Cutting a C₂₁H₁₅ radical with four hexagons into fragments: lower bounds in the extended Hubbard model

The molecule is C₂₁H₁₅, with the SMILES [CH2]c1cc(C=C)cc2ccc3ccc4ccccc4c3c12. Its 21 carbons, numbered in that order, have one π orbital each, and the 24 bonds are 1–2–3–4–5–6, 7–8–…–21, 2–21, 4–7, 8–21, 11–20 and 14–19. The Hamiltonian is H = −t Σ hᵢⱼ + U Σ nᵢ↑nᵢ↓ + V Σ (nᵢ − 1)(nⱼ − 1), where hᵢⱼ = Σσ (c†ᵢσ cⱼσ + h.c.) hops along a bond. Here t = 1, U = 8 and V = 1.5 on the bonds, so energies are in units of t.

We bound E₀, the lowest energy of this finite lattice model with 21 π electrons, using interacting pieces of at most six atoms.

Bounds are rounded outwards (lower ones down, upper ones up, after a tiny safety margin that can shift even round values). Gaps and percentages come from the printed numbers.

From above, the best determinant found gives −7.095 and a matrix-product state of bond dimension 300 gives E₀ ≤ −8.946, with a hopping energy of −16.6. For a lower bound, put xᵢ = nᵢ − 1 and qᵢ = xᵢ²/2. Since Σxᵢ = 0, the on-site terms equal 8Σqᵢ. If H is cut into pieces, E₀ is at least the sum of their lowest eigenvalues, each taken over all electron numbers N and spins S (Anderson's bound).

Start with the bonds. Each term is shared equally among those of the 24 pieces that contain it. Like pieces share a row.

piece | how many | N, S | energy ≥
−h₁₂ + 8q₁ + (8/3)q₂ + (3/2)x₁x₂ | 1 | 2, 0 | −0.8535
−h₂₃ + (8/3)q₂ + 4q₃ + (3/2)x₂x₃ | 11 | 2, 0 | −1.2834
−h₂,₂₁ + (8/3)(q₂ + q₂₁) + (3/2)x₂x₂₁ | 6 | 2, 0 | −1.5001
−h₅₆ + 4q₅ + 8q₆ + (3/2)x₅x₆ | 1 | 2, 0 | −0.7604
−h₉,₁₀ + 4(q₉ + q₁₀) + (3/2)x₉x₁₀ | 5 | 2, 0 | −1.1085

So E₀ ≥ −0.8535 − 11×1.2834 − 6×1.5001 − 0.7604 − 5×1.1085 = −30.2744. The pieces' ground states disagree: ⟨q₂⟩ is 0.077 in {1, 2} but 0.180 in {2, 21} (the trial state has 0.066). Moving a little of a term to the piece where it contributes the higher energy raises the sum.

The next table tunes the shares, then adds a free-electron piece that spans the whole graph (its minimum is −Σ|one-electron levels|), and then lets overlapping pieces trade terms Sᵢ·Sⱼ, xᵢxⱼ and longer hops that cancel in the sum. A piece that lies inside a larger one is dropped. A linking piece is a bond that those rings miss, with its neighbours if that makes at most six.

pieces | how many | atoms in each | equal | tuned | free piece | trades | gap/hopping energy | seconds
bonds | 24 | 2 | −30.28 | −29.67 | −22.70 | −22.70 | 83% | 8.2
stars (an atom and its neighbours) | 19 | 3–4 | −15.39 | −11.42 | −11.42 | −11.33 | 14% | 8.9
connected triples | 35 | 3 | −17.73 | −14.21 | −14.21 | −14.14 | 31% | 21
hexagons with linking pieces | 6 | 4–6 | −13.23 | −12.34 | −12.31 | −12.22 | 20% | 22
connected sets of four | 59 | 4 | −16.89 | −11.10 | −11.10 | −10.74 | 11% | 210
bonds with all their neighbours | 22 | 4–6 | −14.55 | −10.48 | −10.48 | −10.19 | 7.5% | 140

For the bonds with all their neighbours, the three steps remove 73%, 0% and 5% of the equal shares' gap. The stars end above the hexagons with linking pieces, although the latter have up to six atoms.

Here is a whole certificate on the hexagons with linking pieces, with the shares from the column “tuned” rounded. A piece's slack is its mean in the trial state less its bound.

piece | copies | N, S | energy ≥ | slack
−h₁₂ − 0.6h₂₃ − 0.8h₂,₂₁ + 8q₁ + 8.1q₂ + 1.2q₂₁ + 1.5x₁x₂ + 0.9x₂x₃ + 1.9x₂x₂₁ | 1 | 3, 1/2 or 5, 1/2 | −1.199 | 0.260
−0.4h₂₃ − 0.2(h₂,₂₁ + h₈,₂₁) − 0.5h₃₄ − 0.7h₄₇ − h₇₈ − 0.1q₂ + 7.1q₃ + 1.9q₄ + 8q₇ + 3.9q₈ + 0.4q₂₁ + 0.6(x₂x₃ + x₄x₇) − 0.4x₂x₂₁ + 1.2x₃x₄ + 1.5x₇x₈ + 0.7x₈x₂₁ | 1 | 6, 0 | −1.539 | 0.464
−0.5h₃₄ − (h₄₅ + h₅₆) − 0.3h₄₇ + 0.9q₃ + 6.1q₄ + 8(q₅ + q₆) + 0.3x₃x₄ + 1.5(x₄x₅ + x₅x₆) + 0.9x₄x₇ | 1 | 5, 1/2 | −1.208 | 0.093
−(h₈₉ + h₉,₁₀ + h₁₀,₁₁ + h₂₀,₂₁) − 0.8h₈,₂₁ − 0.5h₁₁,₂₀ + 4.1q₈ + 8(q₉ + q₁₀) + 4q₁₁ + 3.8q₂₀ + 6.4q₂₁ + 1.5(x₈x₉ + x₉x₁₀ + x₁₀x₁₁ + x₂₀x₂₁) + 0.8(x₈x₂₁ + x₁₁x₂₀) | 1 | 6, 0 | −2.881 | 0.975
−(h₁₁,₁₂ + h₁₂,₁₃ + h₁₃,₁₄ + h₁₉,₂₀) − 0.5h₁₁,₂₀ − 0.6h₁₄,₁₉ + 4q₁₁ + 8(q₁₂ + q₁₃) + 4.2(q₁₄ + q₂₀) + 5.8q₁₉ + 1.5(x₁₁x₁₂ + x₁₂x₁₃ + x₁₃x₁₄ + x₁₉x₂₀) + 0.7x₁₁x₂₀ + 0.9x₁₄x₁₉ | 1 | 6, 0 | −2.800 | 1.115
−(h₁₄,₁₅ + h₁₅,₁₆ + h₁₆,₁₇ + h₁₇,₁₈ + h₁₈,₁₉) − 0.4h₁₄,₁₉ + 3.8q₁₄ + 8(q₁₅ + q₁₆ + q₁₇ + q₁₈) + 2.2q₁₉ + 1.5(x₁₄x₁₅ + x₁₅x₁₆ + x₁₆x₁₇ + x₁₇x₁₈ + x₁₈x₁₉) + 0.6x₁₄x₁₉ | 1 | 6, 0 | −2.720 | 0.494

So E₀ ≥ −1.199 − 1.539 − 1.208 − 2.881 − 2.800 − 2.720 = −12.347. The slacks add up to 3.401, which is this certificate's gap, and 33% of that lies in the piece on {11, 12, 13, 14, 19, 20}. The best entry in the table of all the cuts gives −10.19 ≤ E₀ ≤ −8.946.